The magnetization curve of the spin-(1, 2) Heisenberg chain

Each cell n ∈ ℤ has spins aₙ and bₙ of lengths 1 and 2 (ħ = 1), and

H = H₀ − h Sᶻ_total, with H₀ = Σₙ [aₙ·bₙ + bₙ·aₙ₊₁].

Bound M, the ground state's Sᶻ per cell, for h ≥ 0.

Bounds on energies, M and h are rounded outwards (lower ones down, upper ones up). Widths come from the printed bounds.

Let e(h) be the ground-state energy per cell. At h = 2.5, the translates of

K = a₁·b₁ + b₁·a₂ − 1.25 aᶻ₁ − 1.25 aᶻ₂ − 2.5 bᶻ₁

add up to H. The lowest sectors of K begin at −7.538 for total Sᶻ = 0 (9 states), −7.5524 for 1 (8), −7.030 for 2 (6) and −5.720 for 3 (3). So e(2.5) ≥ −7.553.

Below, L ≤ e comes in the same way from clusters of up to six spins, with optimized weights. These are separate certificates, which are not printed, and L(2.5) = −7.426 improves on the bound from K. A matrix-product state with ⟨H₀⟩ ≤ ε and magnetization m (both rounded safely) gives e ≤ U = ε − hm, rounded up. Reversing all spins shows that M ≥ 0 for h > 0. A ground state at h is a trial state at h′, so (h′ − h)M ≤ U(h) − L(h′), and the best h′ on each side gives the last column. A cluster certificate proves M = 3 for h > 6.001.

h | ε | m | U | L | proved M
0 | −4.8938 | 1 | −4.8938 | −4.944 | within ±1.02
0.5 | −4.8938 | 1 | −5.3938 | −5.418 | 0.89 to 1.02
1 | −4.8938 | 1 | −5.8938 | −5.917 | 0.951 to 1.022
1.5 | −4.8938 | 1 | −6.3938 | −6.418 | 0.975 to 1.033
2 | −4.8938 | 1 | −6.8938 | −6.919 | 0.983 to 1.065
2.5 | −4.8938 | 1 | −7.3938 | −7.426 | 0.98 to 1.20
3 | −4.2598 | 1.2236 | −7.9306 | −7.992 | 1.01 to 1.48
3.5 | −3.3974 | 1.4891 | −8.6092 | −8.67 | 1.23 to 1.75
4 | −2.4102 | 1.7523 | −9.4194 | −9.484 | 1.49 to 2.02
4.5 | −1.3107 | 2.0114 | −10.362 | −10.427 | 1.75 to 2.25
5 | −0.0297 | 2.2811 | −11.4352 | −11.487 | 2.01 to 2.48
5.5 | 1.3848 | 2.5504 | −12.6424 | −12.673 | 2.31 to 2.72
6 | 4 | 2.99999 | −13.99994 | −14.00001 | 2.65 to 3
6.5 | 4 | 3 | −15.5 | −15.5 | 3

The trial energy −4.8938 − h exceeds L(0) by at most 0.0502 and L(2.5) by at most 0.0322, so 1 − 0.0502/h ≤ M ≤ 1 + 0.0322/(2.5 − h) in between. For 0.625 ≤ h ≤ 1.875, this keeps M within 0.91 to 1.06, where 1 is 1/3 of saturation. The trial state at h = 0 has, averaged over n, ⟨aᶻₙ⟩ = −0.750, ⟨bᶻₙ⟩ = 1.750, ⟨aₙ·bₙ⟩ = −2.447 and ⟨bₙ·aₙ₊₁⟩ = −2.447.

At h = 1.5, the rows 0.5 and 2.5 give (−5.418 + 6.3938)/1 ≤ M ≤ (−6.3938 + 7.426)/1. That interval depends on the cluster (a run of sites in the order a₁, b₁, a₂, …) as follows.

best of up to three clusters of each length, by the sum of both L | L(0.5) | L(2.5) | M(1.5) | width, as a part of saturation | time
b₁a₂b₂ | −5.567 | −7.942 | 0.82 to 1.55 | 24% | 0.06 s
a₁…b₂ | −5.501 | −7.509 | 0.89 to 1.12 | 7.7% | 0.2 s
a₁…a₃ | −5.449 | −7.433 | 0.944 to 1.040 | 3.2% | 0.4 s
first table (up to 6 spins) | −5.418 | −7.426 | 0.975 to 1.033 | 1.9% | 1 s

The rounded table can't prove an exactly flat plateau, but it limits how wide one can be. A state of magnetization M has ⟨H₀⟩ ≥ L + hM for every row of the first table. To be a ground state it must lie at or below every trial energy, which is possible only between the fields listed here for chosen values of M.

M | ⟨H₀⟩ ≥ | lowest h | highest h
0 | −4.944 | 0 | (−4.8938 + 4.944)/1 ≤ 0.06
1 | −4.917 | 0 | (−4.2598 + 4.917)/(1.2236 − 1) ≤ 2.94
2 | −1.427 | (−1.427 + 2.4102)/(2 − 1.7523) ≥ 3.96 | (−0.0297 + 1.427)/(2.2811 − 2) ≤ 4.98